Chiral Rabi model with a Kerr term: lowest level of a sector

A doublet (σz = ±1, σ₊ = σ₋† = |↑⟩⟨↓|) couples to untruncated oscillators a and b. In units of a's quantum,
H = a†a + b†b + 0.5σz + 0.5a†²a² + 0.2(aσ₊ + a†σ₋) + 0.2(b†σ₊ + bσ₋).
Enclose the lowest energy E among the states that H connects to |0,0,↓⟩ (no quanta in a, none in b).

Bounds, which may include a small safety margin, are rounded outwards (lower ones down, upper ones up). Gaps and misses come from the printed numbers.

aσ₊ annihilates |0,0,↓⟩, and b†σ₊ and a†σ₋ alternately generate |0,0,↓⟩, |0,1,↑⟩, |1,1,↓⟩, |1,2,↑⟩, |2,2,↓⟩, …. In this chain d(n) = ⟨n|H|n⟩ and β(n) = ⟨n−1|H|n⟩², counting sites from 0.
|j,j,↓⟩: d(2j) = j + j − 0.5 + 0.5j(j−1) = 0.5j² + 1.5j − 0.5, β(2j) = 0.04j.
|j,j+1,↑⟩: d(2j+1) = j + (j+1) + 0.5 + 0.5j(j−1) = 0.5j² + 1.5j + 1.5, β(2j+1) = 0.04(j+1).
Thus d = −0.5, 1.5, 1.5, 3.5, 4.5, 6.5, 8.5, 10.5, … and β = 0, 0.04, 0.04, 0.08, 0.08, 0.12, 0.12, 0.16, ….

For any weight q > 0, a link can lower the energy by at most qψ(n)² + (β/q)ψ(n−1)², by a completed square. So H ≥ diag R, with R(n) = d(n) − q(n) − β(n+1)/q(n+1) and q(0) = 0. The weights q(2j) = 2j and q(2j+1) = 2(j+1) give
R(2j) = 0.5j² + 1.5j − 0.5 − 2j − 0.02 = 0.5j² − 0.5j − 0.52,
R(2j+1) = 0.5j² + 1.5j + 1.5 − 2(j+1) − 0.02 = 0.5j² − 0.5j − 0.52.
So R = −0.52, −0.52, −0.52, −0.52, 0.48, … and E ≥ R(0) = −0.52.

Now keep sites 0 to 3 exact. For the tail, q(2j) = 1.6j and q(2j+1) = 1.6(j+1) give
R(2j) = 0.5j² + 1.5j − 0.5 − 1.6j − 0.025 = 0.5j² − 0.1j − 0.525,
R(2j+1) = 0.5j² + 1.5j + 1.5 − 1.6(j+1) − 0.025 = 0.5j² − 0.1j − 0.125.
Beyond site 3, R(n) ≥ R(4) = 1.275 ≥ x = −0.5201, so there the pivots of H − x, eliminated inwards by p(n) = d(n) − x − β(n+1)/p(n+1), are at least q(n). From q(4) = 3.2, rounding down:
p(3): 4.0201 − 0.08/3.2 → 3.9951
p(2): 2.0201 − 0.08/3.9951 → 2
p(1): 2.0201 − 0.04/2 → 2.0001
p(0): 0.0201 − 0.04/2.0001 → 0.0001
All are positive, so E ≥ −0.5201. The state ψ = (10, −1) has Σψ² = 101 and Σdψ² = −50 + 1.5 = −48.5, and the links subtract 2(10√0.04) ≥ 4, so ⟨H⟩ ≤ (−48.5 − 4)/101 ≤ −0.5198.

The coupling lowers the level by S = d(0) − E ≈ 0.0200. Each row is a separate certificate, whose pivots keep more digits than the worked ones.
last site kept | lower (pivots) | upper (chain cut there) | gap/S | time
1 | −0.52005 | −0.51980 | 0.013 | 4 ms
2 | −0.5200005 | −0.5199980 | 1.3e-4 | 3 ms
3 | −0.520000003 | −0.519999990 | 6.5e-7 | 3 ms

The first bound, −0.52, already lies in the last enclosure, so the pivots gained nothing. Uncertified, ⟨a†a⟩ ≈ 9.95e-5, ⟨b†b⟩ ≈ 0.0100 and ⟨σz⟩ ≈ −0.980.

Second-order perturbation theory about site 0 gives −0.5 − 0.04/2 ≈ −0.52000000, which lies inside the enclosure. Fourth order adds (0.04/2²)(0.04/2 − 0.04/2) ≈ 0, and the sum, −0.52000000, lies inside the enclosure.

With the couplings scaled by λ, new round weights, and the miss and S taken from each row's upper bound:
λ | bound from the least R | E | its miss/S
0.25 | −0.50125 | [−0.50125, −0.50124] | none seen
0.5 | −0.50500 | [−0.50500, −0.50499] | none seen
1.5 | −0.5450000000 | [−0.5449999505, −0.5449999482] | at most about 1.2e-4%
2 | −0.580000000 | [−0.579999507, −0.579999505] | 6.2e-4%
3 | −0.6800000 | [−0.6799880, −0.6799879] | 0.0067%